Diamagnetism and the Landau bound combined

(a) A particle in the plane has H = Π² + V, where Π = p − A and ħ = 2m = 1. The field curl A is B = 8, and V = 4r² + r/2. Enclose its lowest energy E₀ over all angular momenta.
(b) As in (a), with V = 4r² + 2r.
(c) As in (a), with V = 4r² + 3r.

Bounds are rounded outwards (lower ones down, upper ones up). Gaps and percentages come from the rounded numbers as printed.

(a) As [Π₁, Π₂] = iB, Π² − B is a square. By the diamagnetic inequality also Π² ≥ div W − W² for any radial field W, with div W = W′ + W/r. Mixing them in shares θ and 1 − θ gives H ≥ U = V + θB + (1 − θ)(div W − W²).

θ = 1 has U = 4r² + r/2 + 8, and so E₀ ≥ 8.

θ = 0 with W = 2r has
  U = 4r² + r/2 + (4 − 4r²) = r/2 + 4
  U − 4 = r/2 ≥ 0
so E₀ ≥ 4.

θ = 9/10 with W = 6r + 1/4 has
  U = 4r² + r/2 + (9/10)·8 + (1/10)(−36r² − 3r + 191/16 + 1/(4r)) = 2r²/5 + r/5 + 1343/160 + 1/(40r)
  r(U − 257/30) = 2r³/5 + r²/5 − 83r/480 + 1/40 = (r − 1/4)²(2r/5 + 2/5) + r/480 ≥ 0
so E₀ ≥ 257/30 > 8.5666.

Upper bound. Take A azimuthal, of size 4r. Radial states see the potential 20r² + r/2. The state ψ = e^(−a²r²/2) has ⟨rⁿ⁺²⟩/⟨rⁿ⟩ = (n + 2)/(2a²) and ⟨r⟩ = √π/(2a), and kinetic energy a². So ⟨H⟩ = a² + 20/a² + √π/(4a), which has a minimum near a = 2.13, and a = 13/6 gives E₀ ≤ 169/36 + 720/169 + 3√π/26 < 9.1594.

So 8.5666 ≤ E₀ ≤ 9.1594, a gap of 7.4% of ⟨Π²⟩ (8.06). Numerically (uncertified) E₀ ≈ 9.15317. On the same scale the lower bounds 8.0000, 4.0000 and 8.5666 miss it by 14%, 64% and 7.3%, and the upper by 0.077%.

(b) θ = 1 has U = 4r² + 2r + 8, and so E₀ ≥ 8.

θ = 0 with W = 2r + 1/4 has
  U = 4r² + 2r + (−4r² − r + 63/16 + 1/(4r)) = r + 63/16 + 1/(4r)
  r(U − 39/8) = r² − 15r/16 + 1/4 = (r − 1/2)² + r/16 ≥ 0
so E₀ ≥ 39/8 = 4.875.

θ = 9/10 with W = 6r + 1 has
  U = 4r² + 2r + (9/10)·8 + (1/10)(−36r² − 12r + 11 + 1/r) = 2r²/5 + 4r/5 + 83/10 + 1/(10r)
  r(U − 71/8) = 2r³/5 + 4r²/5 − 23r/40 + 1/10 = (2/5)r(r − 1/4)² + (r − 3/10)² + 1/100 ≥ 0
so E₀ ≥ 71/8 = 8.875.

Upper bound. Take A azimuthal, of size 4r. Radial states see the potential 20r² + 2r. The state ψ = e^(−a²r²/2) has ⟨rⁿ⁺²⟩/⟨rⁿ⟩ = (n + 2)/(2a²) and ⟨r⟩ = √π/(2a), and kinetic energy a². So ⟨H⟩ = a² + 20/a² + √π/a, which has a minimum near a = 2.16, and a = 11/5 gives E₀ ≤ 121/25 + 500/121 + 5√π/11 < 9.778.

So 8.875 ≤ E₀ ≤ 9.778, a gap of 11% of ⟨Π²⟩ (8.10). Numerically (uncertified) E₀ ≈ 9.7725. On the same scale the lower bounds 8.000, 4.875 and 8.875 miss it by 22%, 60% and 11%, and the upper by 0.068%.

(c) θ = 1 has U = 4r² + 3r + 8, and so E₀ ≥ 8.

θ = 0 with W = 2r + 1/2 has
  U = 4r² + 3r + (−4r² − 2r + 15/4 + 1/(2r)) = r + 15/4 + 1/(2r)
  r(U − 41/8) = r² − 11r/8 + 1/2 = (r − 11/16)² + 7/256 ≥ 0
so E₀ ≥ 41/8 = 5.125.

θ = 9/10 with W = 6r + 1 has
  U = 4r² + 3r + (9/10)·8 + (1/10)(−36r² − 12r + 11 + 1/r) = 2r²/5 + 9r/5 + 83/10 + 1/(10r)
  r(U − 73/8) = 2r³/5 + 9r²/5 − 33r/40 + 1/10 = (1089/640)(r − 8/33)² + 2r³/5 + 63r²/640 ≥ 0
so E₀ ≥ 73/8 = 9.125.

Upper bound. Take A azimuthal, of size 4r. Radial states see the potential 20r² + 3r. The state ψ = e^(−a²r²/2) has ⟨rⁿ⁺²⟩/⟨rⁿ⟩ = (n + 2)/(2a²) and ⟨r⟩ = √π/(2a), and kinetic energy a². So ⟨H⟩ = a² + 20/a² + 3√π/(2a), which has a minimum near a = 2.19, and a = 9/4 gives E₀ ≤ 81/16 + 320/81 + 2√π/3 < 10.195.

So 9.125 ≤ E₀ ≤ 10.195, a gap of 13% of ⟨Π²⟩ (8.13). Numerically (uncertified) E₀ ≈ 10.1794. On the same scale the lower bounds 8.000, 5.125 and 9.125 miss it by 27%, 62% and 13%, and the upper by 0.19%.